Onsager's bound for 67 ions in a round harmonic trap

67 classical point ions move in three dimensions: 2 of kind A (charge q = 1, stiffness s = 1), 30 of kind B (charge q = 3, stiffness s = 3), 15 of kind C (charge q = 2, stiffness s = 4) and 20 of kind D (charge q = 1, stiffness s = 8). A pair at distance r has the energy qq′/r, and the trap gives each particle qsρ²/2, where ρ is its distance from the centre. Enclose the lowest energy E₀.

Bounds are rounded outwards (lower ones down, upper ones up). Percentage gaps come from the printed bounds.

Onsager's idea is to smear each charge over a ball of radius a. By Newton's theorem that can only lower the repulsions, and it adds the self-energy 3q²/(5a). The result is a charged fluid, whose energy is convex in its density, so it can't lie below the fluid's equilibrium.

The fluid. A layer that encloses the charge y balances at ρ³ = y/s, and adds (3/2)(sy²)^(1/3) per unit charge, whose integral is 0.9(sy⁵)^(1/3). Stiffer kinds lie inside, with empty gaps between them.
kind | y | ρ | energy
D | 0 to 20 | 0 to 1.357 | 265.25
C | 20 to 50 | 1.71 to 2.321 | 758.97
B | 50 to 140 | 2.554 to 3.6 | 4018.78
A | 140 to 142 | 5.192 to 5.217 | 81.27
The total is 5124.27.

Smearing also raises a particle's trap energy by (3/10)qsa². The two costs are least at a³ = q/s, when the ball has the fluid's density, and then total 0.9q²/a. The table uses the unrounded a.
kind | a | cost each | cost in all
A | 1 | 0.9 | 1.80
B | 1 | 8.1 | 243.00
C | 0.7937 | 4.53572 | 68.04
D | 0.5 | 1.8 | 36.00
Subtracting 348.84 gives E₀ ≥ 4775.4.

The best of 300 numerical descents gives 4775.4 ≤ E₀ ≤ 4799.9. Its particles lie at these ρ:
kind | fluid | crystal | 2a | median distance to the nearest particle of any kind
A | 5.19–5.22 | 2 at 5.14 | 2.00 | 2.91
B | 2.55–3.60 | 30 at 3.00–3.06 | 2.00 | 1.51
C | 1.71–2.32 | 15 at 2.00–2.11 | 1.59 | 1.21
D | 0.00–1.36 | 1 at 0.03, 19 at 0.92–1.15 | 1.00 | 0.79

Overlapping balls account for 1.7% of the gap (uncertified, from unrounded values): 45 BB pairs within 2.00, the closest at 1.84 (under 0.1%); 56 BC pairs within 1.79, the closest at 1.40 (1.1%); 18 CD pairs within 1.29, the closest at 1.15 (under 0.1%) and 56 DD pairs within 1.00, the closest at 0.75 (0.6%). The rest is the smeared crystal's energy above the fluid's. Relative to the correlation energy, 324.4, by which the crystal undercuts the 5124.27 of the fluid, the gap is 7.6%. Other shapes, each at its best size, do no better:
smearing | lower bound | gap
hollow spheres | 4758.0 | 13%
Gaussian clouds | 4763.6 | 11%
balls of one radius, 0.861 | 4756.2 | 13%

By the virial theorem the trap holds a third of E₀, so in any ground state its energy is between 1591.8 and 1600.0.